Band minimum with Rashba spin–orbit coupling and a Zeeman term, in a rectangular lattice with plane group pg

A spin-½ particle in the infinite plane has H = p² + 1.5 p₁σy − 1.5 p₂σx + 0.6 σz + V, where p₁ and p₂ are the components of −i∇ along ∇x and across it (on the side of ∇y), and

V = −0.5 C₁ − 0.4 C₂ − 0.3 C₃
C₁ = cos x
C₂ = sin x sin y
C₃ = sin 2x cos y

The coordinates are the phases bᵢ·r of the cell's reciprocal basis, so ∇² = ∂x² + 1.5∂y², with energies in units of ħ²b₁²/2m. Reciprocal vectors G = (h, j) have integer entries, and |G|² = h² + 1.5j². Bound its least energy E₁ over all Bloch vectors. Γ is the point k = 0.

Bounds are rounded outwards (lower ones down, upper ones up), and squared distances are rounded up. Percentages come from the printed numbers.

Term by term V ≥ −(0.5×1 + 0.4×1 + 0.3×1) = −1.2, and subdividing the cell proves V ≥ v = −0.776. First bound E₀, the least energy of p² + V, whose eigenfunction is positive and so fully symmetric.

function | t = p² | mean square
f₁ = 1 | 0 | 1
f₂ = cos x | 1 | 1/2
f₃ = sin x sin y | 2.5 | 1/4
f₄ = sin x cos y | 2.5 | 1/4
f₅ = cos 2x | 4 | 1/2
f₆ = sin 2x sin y | 5.5 | 1/4
f₇ = sin 2x cos y | 5.5 | 1/4
f₈ = sin 3x cos y | 10.5 | 1/4

C₁f₁ = f₂
C₂f₁ = f₃
C₃f₁ = f₇
Vf₁ = −0.5 f₂ − 0.4 f₃ − 0.3 f₇
C₁f₂ = (1/2) f₁ + (1/2) f₅
C₂f₂ = (1/2) f₆
C₃f₂ = (1/2) f₄ + (1/2) f₈
Vf₂ = −0.25 f₁ − 0.15 f₄ − 0.25 f₅ − 0.2 f₆ − 0.15 f₈

Orthogonal to f₁ and f₂, p² + V ≥ t + v ≥ 2.5 − 0.776 = 1.724. So E = −0.139 is a lower bound if the Schur complement of p² + V − E on f₁ and f₂ is nonnegative. Each other function lowers that by at most the product of its couplings over t + v − E, which leaves [[a, b], [b, c]], with
a = 0.139 − 0.04/1.863 − 0.0225/4.863 ≥ 0.1129
c = 0.5695 − 0.005625/1.863 − 0.03125/3.363 − 0.01/4.863 − 0.005625/9.863 ≥ 0.5545
b = −0.25
As a > 0 and ac ≥ b², E₀ ≥ −0.139. From above, f₁ + u f₂ has energy (−0.5 u + 0.5 u²)/(1 + 0.5 u²), and u = 0.45 gives E₀ ≤ −0.112. More functions give −0.1323 ≤ E₀ ≤ −0.1322.

Without V the least energy is min [p² − √(2.25 p² + 0.36)] = −0.7225, so E₁ ≥ −1.499. Multiplying the minimizing spinor plane wave by that eigenfunction gives E₁ ≤ E₀ − 0.7225 ≤ −0.854. Completing squares, H = (p₁ + 0.75σy)² + (p₂ − 0.75σx)² − 1.125 + 0.6σz + V. A gauge field, even a matrix one, can't bring the kinetic energy below that of the spinor's modulus, so this diamagnetic inequality gives E₁ ≥ E₀ − 1.125 − 0.6 ≥ −1.858. Or give a share s of p² to the spin terms and the rest to V, and add the two parts' least energies. These rows include the best of s = 0.1, 0.2, …, 0.9:

s | spin part ≥ | lattice part ≥ | E₁ ≥
0.6 | −1.034 | −0.253 | −1.287
0.8 | −0.832 | −0.348 | −1.180

V's symmetries, with the spin turned to match and time reversed for each reflection, leave 1/2 of the zone, a quadrilateral with corners X = (1/2, 0), X′ = (−1/2, 0), S = (1/2, 1/2) and S′ = (−1/2, 1/2). Keep 82 spinor waves, and use H ≥ p² − 1.5 |p| − 1.376 on the rest, with |p| ≥ |G| − max |k|, in a Schur complement at energy 0.7, to get a lower matrix. Cut the domain into cells, and let μ be the lower matrix's least eigenvalue at k, which is at most the lowest band there. For any point c, μ − |k − c|² is concave in k, so its least value at the corners bounds the whole cell. With rounded entries, eight triangles give E₁ ≥ −1.076:

corners | μ there | c | squared distance to c | least difference
(0, 0), X′, (0, 1/4) | −0.951, −0.979, −0.975 | (−0.25, 0.12) | 0.085, 0.085, 0.088 | −1.064
(0, 1/4), X′, (−1/2, 1/4) | −0.975, −0.979, −1.000 | (−0.28, 0.15) | 0.094, 0.083, 0.064 | −1.069
(0, 1/4), (−1/2, 1/4), S′ | −0.975, −1.000, −0.997 | (−0.28, 0.37) | 0.100, 0.070, 0.074 | −1.075
(0, 1/4), (0, 1/2), S′ | −0.975, −0.981, −0.997 | (−0.27, 0.38) | 0.099, 0.095, 0.075 | −1.076
(0, 1/4), S, (0, 1/2) | −0.975, −0.997, −0.981 | (0.27, 0.38) | 0.099, 0.075, 0.095 | −1.076
X, (0, 0), (0, 1/4) | −0.979, −0.951, −0.975 | (0.25, 0.12) | 0.085, 0.085, 0.088 | −1.064
X, (1/2, 1/4), (0, 1/4) | −0.979, −1.000, −0.975 | (0.27, 0.15) | 0.087, 0.068, 0.088 | −1.068
(1/2, 1/4), S, (0, 1/4) | −1.000, −0.997, −0.975 | (0.27, 0.37) | 0.075, 0.079, 0.095 | −1.076

Ritz's value at (1/2, 3/8), found by the bisection below, gives E₁ ≤ −1.00736. The slack is the distance to the best upper bound, as a share of E₀ − E₁ ≈ 0.875. Now bisect the worst cell repeatedly, each half keeping its parent's bound if that is better. Here the corner values and distances aren't rounded.

method | E₁ ≥ | slack | time
diamagnetic | −1.858 | 97% | –
sharing, s = 0.8 | −1.180 | 20% | –
two triangles | −1.332 | 37% | 13 ms
eight triangles | −1.073 | 7.5% | 81 ms
30 triangles | −1.021 | 1.6% | 0.3 s
120 triangles | −1.00764 | 0.032% | 1.4 s

So −1.00764 ≤ E₁ ≤ −1.00736. At Γ the band is at least −0.951, so the minimum isn't there. The spin terms gain between 1.21 and 1.22 times what they do without V. At other couplings:

spin–orbit terms times | E₀ − E₁ | without V | a near-best k
0.5 | [0.630, 0.631] | 0.600 | (0, 0)
1 | [0.875, 0.876] | 0.723 | (0.50, 0.38)
1.5 | [1.547, 1.549] | 1.337 | (0.47, 0.22)